Where are the electrons of Eu¹⁶⁺?

Eu¹⁶⁺ (silver-like europium) has 47 electrons and a fixed nucleus, with H = Σᵢ(−½∇ᵢ² − 63/rᵢ) + W (continuum, nonrelativistic, atomic units), where W sums 1/rᵢⱼ over 1081 pairs. Let n count the electrons within R of the nucleus. Bound ⟨n⟩ in an exact ground state, of energy E, for R = 0.033, 0.12, 0.36 and 0.97 bohr.

Bounds are rounded outwards (lower ones down, upper ones up). The gap and percentages come from the printed numbers.

The Hartree–Fock determinant [Kr] 4d¹⁰ 4f ²F° gives E ≤ −10343. So for any number t, a lower bound L on H + tn gives, in the ground state, t⟨n⟩ ≥ L − E ≥ L + 10343. Smearing the 47 electrons to Gaussians of width s lowers their repulsion, and their difference from a screening charge (charges q shaped like exp(−r²/a²)) has a positive Coulomb energy. Dropping that square gives Onsager's inequality W ≥ Σᵢu(rᵢ) − D, with u(r) = maxₛ[Σq erf(r/√(a² + s²))/r − 1/(√(2π)s)] and D = ΣΣqq′/√(π(a² + a′²)). That leaves independent electrons, whose lowest levels we add up. At t = 0, (q, a) = (1.6, 0.023), (6.1, 0.067), (16.5, 0.18), (22.6, 0.5) gives D ≤ 3369.52 (the unrounded sum of self-energies near 44.4, 222, 603, 408 and cross terms near 155, 164, 81.5, 591, 308, 792). At a few radii, with one term for each Gaussian and the smeared electron's self-energy last, adding the terms as rounded:

r | best s | u(r) | screened charge 63 − ru
0.01 | 0.016 | 62 + 99 + 103 + 51 − 25 = 290 | 60.1
0.02 | 0.018 | 53 + 97 + 103 + 51 − 22 = 282 | 57.4
0.05 | 0.027 | 30.5 + 82.0 + 99.8 + 50.8 − 14.8 = 248.3 | 50.6
0.1 | 0.042 | 15.9 + 56.5 + 91.7 + 50.2 − 9.5 = 204.8 | 42.5
0.2 | 0.070 | 8.0 + 30.4 + 70.7 + 48.0 − 5.7 = 151.4 | 32.7
0.5 | 0.16 | 3.20 + 12.20 + 32.89 + 37.15 − 2.49 = 82.95 | 21.5
1 | 0.36 | 1.60 + 6.10 + 16.49 + 22.11 − 1.11 = 45.19 | 17.8

Lower bounds on the filled levels of −½∇² − 63/r + u are 1s² −1708.32, 2s² −286.29, 2p⁶ −274.13, 3s² −74.86, 3p⁶ −69.27, 3d¹⁰ −58.56, 4s² −25.52, 4p⁶ −23.23, 4d¹⁰ −19.06, 4f −13.79, so E ≥ −7179.75 − 3369.52 ≥ −10550. That gap, 207 or 2.0% of the upper bound's size, gets divided by t, so t can't be small, while a large t distorts the atom.

The term tn is a barrier of radius R for t > 0, which bounds the count from below, and a well for t < 0, which bounds it from above. The screening is refitted each time. The table has the best t tried from a round series, and, if that gives information, a smaller and a larger one.

R | t | L | count
0.033 | 500 | −9588 | ≥ 1.5
0.033 | 1000 | −8753 | ≥ 1.5
0.033 | 2000 | −7581 | ≥ 1.3
0.033 | −300 | −11191 | ≤ 2.9
0.033 | −700 | −12137 | ≤ 2.6
0.033 | −1500 | −14476 | ≤ 2.8
0.12 | 100 | −9565 | ≥ 7.7
0.12 | 200 | −8706 | ≥ 8.1
0.12 | 500 | −7203 | ≥ 6.2
0.12 | −70 | −11322 | ≤ 14.0
0.12 | −150 | −12313 | ≤ 13.2
0.12 | −300 | −14531 | ≤ 14.0
0.36 | 20 | −9995 | ≥ 17.4
0.36 | 50 | −9215 | ≥ 22.5
0.36 | 100 | −8275 | ≥ 20.6
0.36 | −20 | −11130 | ≤ 39.4
0.36 | −50 | −12115 | ≤ 35.5
0.36 | −100 | −14126 | ≤ 37.9
0.97 | 15 | −9891 | ≥ 30.1
0.97 | 30 | −9375 | ≥ 32.2
0.97 | 70 | −8237 | ≥ 30.0
0.97 | −700 | −43429 | ≤ 47.3 (no information)

For the barrier of height 50 and radius 0.36, (q, a) = (1.8, 0.024), (6.5, 0.071), (12.9, 0.19), (25.5, 0.56) gives D ≤ 2934.75 and, per electron, the lower bounds 1s² −1677.74, 2s² −253.59, 2p⁶ −242.06, 3s² −46.92, 3p⁶ −41.01, 3d¹⁰ −29.42, 4s² −21.94, 4p⁶ −19.68, 4d¹⁰ −15.55, 4f −13.19, so H + tn ≥ −6279.77 − 2934.75 ≥ −9215. Hence ⟨n⟩ ≥ (−9215 + 10343)/50 ≥ 22.5. Keeping the screening of t = 0 would give only 21.4.

For the well of depth 50 and radius 0.36, (q, a) = (1.6, 0.023), (5.8, 0.065), (29.9, 0.22), (9.7, 0.43) gives D ≤ 4072.47 and, per electron, the lower bounds 1s² −1736.24, 2s² −314.67, 2p⁶ −302.43, 3s² −103.02, 3p⁶ −97.66, 3d¹⁰ −87.30, 4s² −25.52, 4f¹⁴ −24.21, 4p³ −23.59, so H + tn ≥ −8042.15 − 4072.47 ≥ −12115. Hence ⟨n⟩ ≤ (−12115 + 10343)/(−50) ≤ 35.5. Keeping the screening of t = 0 would give only 37.0.

Taking the best rows, and that the count lies between 0 and 47:

R | subshells with ⟨r⟩ < R | determinant's count | certified count | enclosed charge 63 − ⟨n⟩
0.033 | 1s | 2.0 | 1.5 to 2.6 | 60.4 to 61.5
0.12 | 1s 2s 2p | 10.3 | 8.1 to 13.2 | 49.8 to 54.9
0.36 | 1s 2s 2p 3s 3p 3d | 28.0 | 22.5 to 35.5 | 27.5 to 40.5
0.97 | 1s 2s 2p 3s 3p 3d 4s 4p 4d 4f | 46.0 | 32.2 to 47.0 | 16.0 to 30.8

The intervals span 55%, 50%, 46% and 32% of the determinant's counts. On average at most 14.8 electrons lie beyond 0.97 bohr.